Random springs in a harmonic checkerboard lattice: the zero-point energy

Atoms of mass 1 on the infinite checkerboard lattice (a square lattice with both diagonals in every second square) have one displacement x each. A site has 4 square bonds and 2 diagonal bonds. A bond costs ½K(x_i − x_j)², with K = 1 (square) and 1 (diagonal). Independently, with probability 1/2, each diagonal bond has its stiffness multiplied by 1/9.
Bound the quantum ground-state energy per atom, e, with ħ = 1.

Bounds and ranges, including those in percent, are rounded outwards (lower ends down, upper ends up). Gaps and other percentages come from the printed bounds.

Let ξ = 1 or 1/9 be the factor on a diagonal bond's stiffness, so that ξ_k = ⟨ξᵏ⟩ = 5/9, 41/81, 365/729, 3281/6561. With D the force-constant matrix in mass-weighted coordinates, e = ½ tr √D per atom. This is 1.18614 to 1.18616 if every ξ = 1, and 0.98726 to 0.98730 if every ξ = 1/9. It is jointly concave in the ξ's and, as a trace norm, jointly convex in their square roots. By Jensen's inequality, the uniform crystal with ξ = 5/9 gives e ≤ 1.0931, and that with ξ = 4/9 = ⟨√ξ⟩² gives e ≥ 1.0679. Raising one ξ lowers D^(−1/2), and with it the slope of e in any other, so e is also concave in the probability. Two pure domains thus give e ≥ 1/2 × 1.18614 + 1/2 × 0.98726 ≥ 1.0867.

At most μ₀ = 1 mode per atom can have ω > 0. The moments μ_k = tr Dᵏ per atom are sums over closed walks on the springs. Staying on one has the weight K(1/m_i + 1/m_j), and stepping to another at the same atom ±K/m. Using one diagonal bond j times brings a factor ξ_j:
μ₁ = 4 + 2ξ₁ = 46/9
μ₂ = 20 + 16ξ₁ + 4ξ₂ + 2ξ₁² = 2554/81
μ₃ = 112 + 108ξ₁ + 48ξ₂ + 24ξ₁² + 8ξ₃ + 12ξ₁ξ₂ = 153880/729
μ₄ = 676 + 704ξ₁ + 416ξ₂ + 200ξ₁² + 128ξ₃ + 192ξ₁ξ₂ + 16ξ₄ + 32ξ₁ξ₃ + 18ξ₂² + 4ξ₁²ξ₂ = 3235942/2187

Now 2e sums ω over the modes, and μ_k sums ω²ᵏ. By Hölder's inequality, e ≤ ½√(μ₀μ₁) ≤ 1.1304 and e ≥ ½√(μ₁³/μ₂) ≥ 1.0289. Polynomials that are nonnegative for ω ≥ 0 and have no odd power beyond ω, summed over the modes, do better:
(ω − 1.5)²(ω − 2.5)²(ω² + 8ω + 19.75) = ω⁶ − 20.75ω⁴ + 238.1875ω² − 480ω + 277.734375 ≥ 0, so 960e ≤ 277.734375μ₀ + 238.1875μ₁ − 20.75μ₂ + μ₃, or e ≤ 1.0958.
ω(ω − 2)²(ω − 2.5)²(404ω³ + 3636ω² + 11821ω + 14580) = 404ω⁸ − 8682ω⁶ + 72845.25ω⁴ − 360575ω² + 364500ω ≥ 0, so 729000e ≥ 360575μ₁ − 72845.25μ₂ + 8682μ₃ − 404μ₄, or e ≥ 1.0712.

Such polynomials with n double roots need the moments up to μ_2n, and the best roots are Gauss nodes. The moments are exact, from an expansion in the fluctuations of ξ with the listed number of terms.
n | μ_2n/μ_(2n−1) | terms | e ≥ | e ≤ | gap/upper bound | seconds from n − 1 to n
2 | 7.01 | 58 | 1.0750 | 1.0950 | 1.8% | 0.002
3 | 7.36 | 264 | 1.0833 | 1.0906 | 0.67% | 0.003
4 | 7.54 | 1138 | 1.0860 | 1.0895 | 0.32% | 0.006
5 | 7.64 | 4848 | 1.08715 | 1.08899 | 0.17% | 0.02
6 | 7.71 | 20092 | 1.08768 | 1.08880 | 0.10% | 0.1
8 | 7.79 | 338728 | 1.08814 | 1.08865 | 0.047% | 3
9 | 7.82 | 1377512 | 1.08825 | 1.08861 | 0.033% | 10
In all, 1.08825 ≤ e ≤ 1.08861.

The random mixture lies 0.13% to 0.18% above two pure domains. At other probabilities, with n = 8:
probability | μ₁ | μ₂ | e ≥ | e ≤ | excess over domains
0.1 | 262/45 | 26894/675 | 1.16663 | 1.16702 | 0.03% to 0.07%
0.25 | 50/9 | 110/3 | 1.13747 | 1.13791 | 0.09% to 0.14%
0.75 | 14/3 | 718/27 | 1.03791 | 1.03848 | 0.08% to 0.15%
0.9 | 4.4 | 5338/225 | 1.00734 | 1.00796 | 0.01% to 0.09%